Electrons at fillings 1/6, 1/3 and 4/9 of graphene's N = 2 Landau level, with Yukawa repulsion

Spin-polarized electrons on the infinite plane are confined to graphene's N = 2 Landau level, with ν particles per flux quantum. Lengths are in magnetic lengths ℓ, and energies in e²/ℓ. The pair potential is v(r) = exp(−1.5r)/r, with transform v̂(k) = 2π/√(k² + 2.25). The level's form factor is F = 1 − (3/4)x + (1/16)x², with x = k². We bound ε, the least interaction energy per particle less the uniform mean field, in this projected model.

Bounds are rounded outwards: lower ones and their terms down, and upper ones (the trial states' energies) up. Gaps and percentages come from the printed numbers.

The guiding centres Rⱼ have a structure factor s = ⟨|Σⱼ exp(ik·Rⱼ)|²⟩/N ≥ 0, averaged over angles and without the mean density's peak. Write x = k² and [f] = ∫s f exp(−x/2) dx. A particle has on average aₘ = 2ν − 2(−1)ᵐ + [Lₘ] ≥ 0 partners of relative angular momentum m, with Laguerre's Lₘ(x). The statistics make aₘ = 0 for even m. With U = (1 − (3/4)x + (1/16)x²)² v̂/(4π), ε = ε₀ + [U]/2, where ε₀ = −½∫U exp(−x/2) dx = −0.117287, rounded down. Since s ≥ 0, any W ≤ U has [W] ≤ [U]. A certificate is a W whose moment the constraints bound from below. Interval arithmetic proves each inequality for all x > 0.

Those are the pair constraints. For three-fermion operators O, ⟨O†O + OO†⟩ ≥ 0 gives matrix conditions on the same unknowns. T2 is for a pair with odd m and a hole with angular momentum j about it, up to some m + j. Its diagonal is aₘ/4 + [ψ] ≥ 1, where ψ = 2(i!/(i + l)!) xˡ Lᵢ⁽ˡ⁾(x)² exp(−x/2), i = min(m, j) and l = |m − j|. T1 is for three particles, up to some total angular momentum, and starts with 3a₁ + a₃ ≥ 16 − 16/(3ν).

ν = 1/6.
W = 0.0977L₀ + 0.0263L₁ + 0.0554L₂ + 0.0441L₃ + 0.0224L₄ + 0.0043L₅ = 0.2502 − 0.3805x + 0.3651x²/2 − 0.1767x³/6 + 0.0439x⁴/24 − 0.0043x⁵/120 ≤ U

x | 0.5 | 1 | 1.4 | 2 | 5.3 | 7 | 13.3
U | 0.1237 | 0.0271 | 0.0014 | 0.0152 | 0.2706 | 0.2318 | 0.5489
W | 0.1020 | 0.0246 | 0.0013 | 0.0119 | 0.2704 | 0.2199 | 0.5181

So [W] = 0.2016 − 0.5004ν + 0.0263a₁ + 0.0441a₃ + 0.0043a₅, and ε ≥ −0.117287 + 0.059100 = −0.058187.

ν = 1/3.
W = 0.0571L₀ + 0.038L₂ + 0.0327L₃ + 0.0165L₄ + 0.0018L₅ = 0.1461 − 0.2491x + 0.2531x²/2 − 0.1167x³/6 + 0.0255x⁴/24 − 0.0018x⁵/120 ≤ U

x | 0.5 | 1 | 1.9 | 4 | 7.4 | 10 | 17.8
U | 0.1237 | 0.0271 | 0.0098 | 0.2000 | 0.2046 | 0.0089 | 6.202
W | 0.0508 | 0.0051 | 0.0097 | 0.1863 | 0.2043 | −0.0149 | 5.973

So [W] = 0.1542 − 0.2922ν + 0.0327a₃ + 0.0018a₅, and ε ≥ −0.11729 + 0.02840 = −0.08889.

ν = 4/9.
W = 0.0532L₀ + 0.0351L₂ + 0.0295L₃ + 0.0146L₄ + 0.0012L₅ = 0.1336 − 0.2231x + 0.2232x²/2 − 0.0999x³/6 + 0.0206x⁴/24 − 0.0012x⁵/120 ≤ U

x | 0.5 | 1 | 1.8 | 4 | 8.5 | 15 | 22.5
U | 0.1237 | 0.0271 | 0.0054 | 0.2000 | 0.1126 | 1.750 | 24.98
W | 0.0479 | 0.0063 | 0.0053 | 0.1707 | 0.1120 | 1.563 | 24.27

So [W] = 0.1444 − 0.2672ν + 0.0295a₃ + 0.0012a₅, and ε ≥ −0.11729 + 0.01282 = −0.10447.

Upper bounds come from Hartree–Fock states. Uniform occupation gives νε₀, and each density wave adds its direct energy less its exchange. Laughlin's 1/p state has aₘ = 0 for m < p, so its energy is at most the largest that the constraints then allow. One crystal that converged poorly, and one with nearly the same aₘ as another, are left out.

State | ν = 1/6 | ν = 1/3 | ν = 4/9
uniform occupation | −0.01954 | −0.0390 | −0.0521
stripes | −0.04309 (period 5.3) | −0.0652 (period 5.4) | −0.0774 (period 5.6)
triangular Wigner crystal | −0.05135 | −0.0556 | –
triangular crystal of 2-particle bubbles | −0.03454 | −0.0715 | −0.0763
Laughlin fluid | −0.03534 (1/5 with quasiholes) | −0.0162 (1/3) | –
triangular crystal of 3-particle bubbles | – | −0.0597 | −0.0749
triangular crystal of 4-particle bubbles | – | −0.0457 | −0.0686
domains of Laughlin's 1/3 and 2/3 | – | – | −0.0230

Optimized lower bounds follow, first from the pair constraints up to a given m, and last with one group of them left out.

Constraints | ν = 1/6 | ν = 1/3 | ν = 4/9 | Time
s ≥ 0 alone | −0.11729 | −0.1173 | −0.1173 | –
m ≤ 1 | −0.11729 | −0.1173 | −0.1173 | 0.02 s
m ≤ 3 | −0.09399 | −0.1075 | −0.1141 | 0.02 s
m ≤ 5 | −0.05792 | −0.0887 | −0.1043 | 0.03 s
m ≤ 7 | −0.05506 | −0.0878 | −0.1025 | 0.03 s
m ≤ 11 | −0.05476 | −0.0875 | −0.1025 | 0.04 s
m ≤ 15 | −0.05473 | −0.0873 | −0.1023 | 0.09 s
m ≤ 19 | −0.05469 | −0.0871 | −0.1022 | 0.08 s
pairs and T1 to 15 | −0.05469 | −0.0871 | −0.0983 | 0.2 s
pairs and T2 to 4 | −0.05469 | −0.0871 | −0.1019 | 0.1 s
pairs and T2 to 10 | −0.05466 | −0.0847 | −0.0945 | 0.4 s
pairs and T1 to 15 and T2 to 16 | −0.05460 | −0.0829 | −0.0921 | 1.1 s
m ≤ 19 without the statistics' zeros | −0.05472 | −0.0884 | −0.1040 | –
m ≤ 19 without aₘ ≥ 0 | −0.11504 | −0.1155 | −0.1158 | –

With gaps relative to the best trial state's gain over uniform occupation:
At ν = 1/6, −0.05460 ≤ ε ≤ −0.05135 (10%); T1 and T2 close 2.7% of the gap that pairs leave.
At ν = 1/3, −0.0829 ≤ ε ≤ −0.0715 (35%); T1 and T2 close 27% of the gap that pairs leave.
At ν = 4/9, −0.0921 ≤ ε ≤ −0.0774 (58%); T1 and T2 close 41% of the gap that pairs leave.

The first amplitudes at the relaxations' optima are uncertified, and 0 means under 0.0005.

m | 1 | 3 | 5 | 7
pseudopotential Vₘ | 0.0417 | 0.0535 | 0.00979 | 0.00209
ν = 1/6: aₘ with pair constraints | 0 | 0 | 0 | 0
with T1 and T2 | 0 | 0 | 0 | 0
in the best trial state | 0.002 | 0.05 | 0.29 | 0.81
ν = 1/3: aₘ with pair constraints | 0.75 | 0 | 0.48 | 5.42
with T1 and T2 | 0.76 | 0 | 1.86 | 2.29
in the best trial state | 1.04 | 0.37 | 1.08 | 1.63
ν = 4/9: aₘ with pair constraints | 1.42 | 0 | 2.27 | 4.58
with T1 and T2 | 1.43 | 0.37 | 2.80 | 1.50
in the best trial state | 1.51 | 1.05 | 1.59 | 2.07